Handy–Bessis bounds for the potential 2/r + r³ (two dimensions, ℓ = 0)

A particle in two dimensions has H = p² + V(r), with V = 2/r + r³ and ħ = 2m = 1. Its angular momentum is ℓ = 0. Bound the lowest level of this sector, E₀.

Bounds, including derived ones, are rounded outwards (lower ones down, upper ones up). Unless stated otherwise, widths come from the printed numbers.

The reduced radial function u obeys −u″ + Uu = Eu, with U = −0.25r⁻² + 2r⁻¹ + r³, and vanishes at the origin like √r. The lowest state has no node, so μₜ = ∫rᵗ Gu dr, with G = √r, are the moments of a positive measure. For a test function Gh, (H − E)Gh = GR with
  R = −h″ − r⁻¹h′ + (r³ + 2r⁻¹ − E)h.
At E = E₀, ∫GRu dr = 0. Taking h = rᵗ gives
  μₜ₊₃ − Eμₜ + 2μₜ₋₁ − t²μₜ₋₂ = 0
With μ₀ = 1, in terms of E, μ₁, μ₋₁ and μ₂,
  μ₃ = E − 2μ₋₁
  μ₄ = −2 + Eμ₁ + μ₋₁
  μ₅ = 4 − 2μ₁ + Eμ₂
  μ₆ = E² + 9μ₁ − 2Eμ₋₁ − 2μ₂

Their Hankel matrix must be positive, also when weighted by r⁻¹. For instance,
  μ₁μ₃ − μ₂² = Eμ₁ − 2μ₁μ₋₁ − μ₂² ≥ 0
  μ₂μ₄ − μ₃² = −E² − 2μ₂ + 4Eμ₋₁ + Eμ₁μ₂ + μ₂μ₋₁ − 4μ₋₁² ≥ 0
Where that fails, some h has R > 0, which the integral above forbids at E₀. At E = 2,
  h = r + 10
  h′ = 1
  h″ = 0
  R = r⁴ + 10r³ − 2r − 18 + 19r⁻¹
R is positive for r > 0, with minimum 9.2 at r ≈ 0.885. As h > 0 too, the local energy E + R/h exceeds E, and E₀ > 2 (Barta).
At E = 5.8,
  h = r⁵ − 6.2r⁴ + 10r³ + 4.3r² − 14r − 2.6
  h′ = 5r⁴ − 24.8r³ + 30r² + 8.6r − 14
  h″ = 20r³ − 74.4r² + 60r + 8.6
  R = r⁸ − 6.2r⁷ + 10r⁶ − 1.5r⁵ + 23.96r⁴ − 98r³ + 94.26r² − 0.2r − 30.12 + 8.8r⁻¹
R is positive for r > 0, with minimum 0.24 at r ≈ 0.518. Here h changes sign at r ≈ 2.14. Kept only where h < 0, so that hR < 0, the test function is a trial state of energy below E, so E₀ < 5.8.
The table has the best bounds found as more moments are used, each with an exactly checked h. Diagonalization guides the search for E. The interval's width is relative to the first excitation energy in this sector, E₁ − E₀ ≈ 5.71.

moments up to | matrix size | E₀ | width | seconds
r⁴ | 3 | ≥ 2.9 | — | 0.02
r⁶ | 4 | ≥ 4.5 | — | 0.03
r⁸ | 5 | [4.5, 5.61] | 0.19 | 0.03
r¹⁰ | 6 | [5.19, 5.50] | 0.054 | 0.04
r¹² | 7 | [5.242, 5.296] | 0.0095 | 0.04
r¹⁴ | 8 | [5.2701, 5.2786] | 0.0015 | 0.06
r¹⁶ | 9 | [5.27375, 5.2754] | 2.9×10⁻⁴ | 0.07
r²⁰ | 11 | [5.274224, 5.27430] | 1.3×10⁻⁵ | 0.1
r²⁴ | 13 | [5.2742350, 5.2742368] | 3.2×10⁻⁷ | 0.2

With moments up to r¹⁰: leaving out the matrix weighted by r⁻¹ changes the unrounded width by less than 3%. Any positive factor may multiply both the measure and the test function, which changes the recursion. With moments up to r¹⁰, and factors scaled to the diagonalized state's size:

factor | E₀ | width
exp(−0.4r) | [5.233, 5.49] | 0.045
exp(−r) | [5.16, 5.35] | 0.033
exp(−3r) | [5.236, 5.43] | 0.034
exp(−0.2r²) | [5.257, 5.34] | 0.015
exp(−0.4r²) | [5.255, 5.280] | 0.0044
exp(−r²) | [5.2709, 5.2751] | 7.4×10⁻⁴

With the factor exp(−r²),
  R = −h″ + (4r − r⁻¹)h′ + (r³ − 4r² + 4 + 2r⁻¹ − E)h
  μₜ₊₃ − 4μₜ₊₂ + [4(t + 1) − E]μₜ + 2μₜ₋₁ − t²μₜ₋₂ = 0
At E = 5.265,
  h = r⁵ + 5r⁴ + 11r³ + 15.7r² + 38r + 19.6
  h′ = 5r⁴ + 20r³ + 33r² + 31.4r + 38
  h″ = 20r³ + 60r² + 66r + 31.4
  R = r⁸ + r⁷ − 9r⁶ − 9.565r⁵ + 50.875r⁴ − 29.315r³ − 30.6605r² + 36.33r − 11.594 + 1.2r⁻¹
R is positive for r > 0, with minimum 0.053 at r ≈ 0.833. Also h > 0, so E₀ > 5.265.
At E = 5.38,
  h = r⁵ − 5r⁴ + 2r³ − 6r² − 9r − 4.3
  h′ = 5r⁴ − 20r³ + 6r² − 12r − 9
  h″ = 20r³ − 60r² + 12r − 12
  R = r⁸ − 9r⁷ + 22r⁶ + 4.62r⁵ − 56.1r⁴ + 17.94r³ + 61.48r² − 53.58r + 11.934 + 0.4r⁻¹
R is positive for r > 0, with minimum 0.34 at r ≈ 0.582. Here h changes sign at r ≈ 4.92, so E₀ < 5.38.

moments up to | E₀ with this factor | width | seconds
r⁴ | ≥ −1.6 | — | 0.03
r⁶ | [4.88, 6.4] | 0.27 | 0.03
r⁸ | [5.267, 5.35] | 0.015 | 0.04
r¹⁰ | [5.2709, 5.2751] | 7.4×10⁻⁴ | 0.05
r¹² | [5.27404, 5.274281] | 4.2×10⁻⁵ | 0.06
r¹⁴ | [5.2742347, 5.274249] | 2.5×10⁻⁶ | 0.07
r¹⁶ | [5.2742349, 5.27423586] | 1.7×10⁻⁷ | 0.08

Together, these bounds put E₀ in [5.2742350, 5.27423586].

Let E* be the lowest level for ℓ = 1. With test functions r^(3/2) exp(−r²) h,
  R = −h″ + (4r − 3r⁻¹)h′ + (r³ − 4r² + 8 + 2r⁻¹ − E)h
  μₜ₊₃ − 4μₜ₊₂ + [4(t + 2) − E]μₜ + 2μₜ₋₁ − t(t + 2)μₜ₋₂ = 0
  μ₃ = −8 + E − 2μ₋₁ + 4μ₂
  μ₄ = −34 + 4E − 12μ₁ + Eμ₁ − 5μ₋₁ + 16μ₂
  μ₅ = −128 + 16E − 50μ₁ + 4Eμ₁ − 20μ₋₁ + 48μ₂ + Eμ₂
At E = 6.66,
  h = r³ + 1.5r + 2.3
  h′ = 3r² + 1.5
  h″ = 6r
  R = r⁶ − 4r⁵ + 1.5r⁴ + 9.64r³ − 7.2r² − 6.99r + 6.082 + 0.1r⁻¹
R is positive for r > 0, with minimum 0.12 at r ≈ 1.05. Also h > 0, so E* > 6.66.
At E = 6.82,
  h = r⁵ − 5r⁴ + 4r³ − 8r² − 7.7r − 11.3
  h′ = 5r⁴ − 20r³ + 12r² − 16r − 7.7
  h″ = 20r³ − 60r² + 24r − 16
  R = r⁸ − 9r⁷ + 24r⁶ − 2.82r⁵ − 59.6r⁴ + 27.22r³ + 99.76r² − 115.886r + 35.266 + 0.5r⁻¹
R is positive for r > 0, with minimum 0.065 at r ≈ 1.42. Here h changes sign at r ≈ 4.61, so E* < 6.82.
Moments up to r¹⁶ put E* in [6.77473959, 6.77474009], and E* − E₀ in [1.50050373, 1.50050509].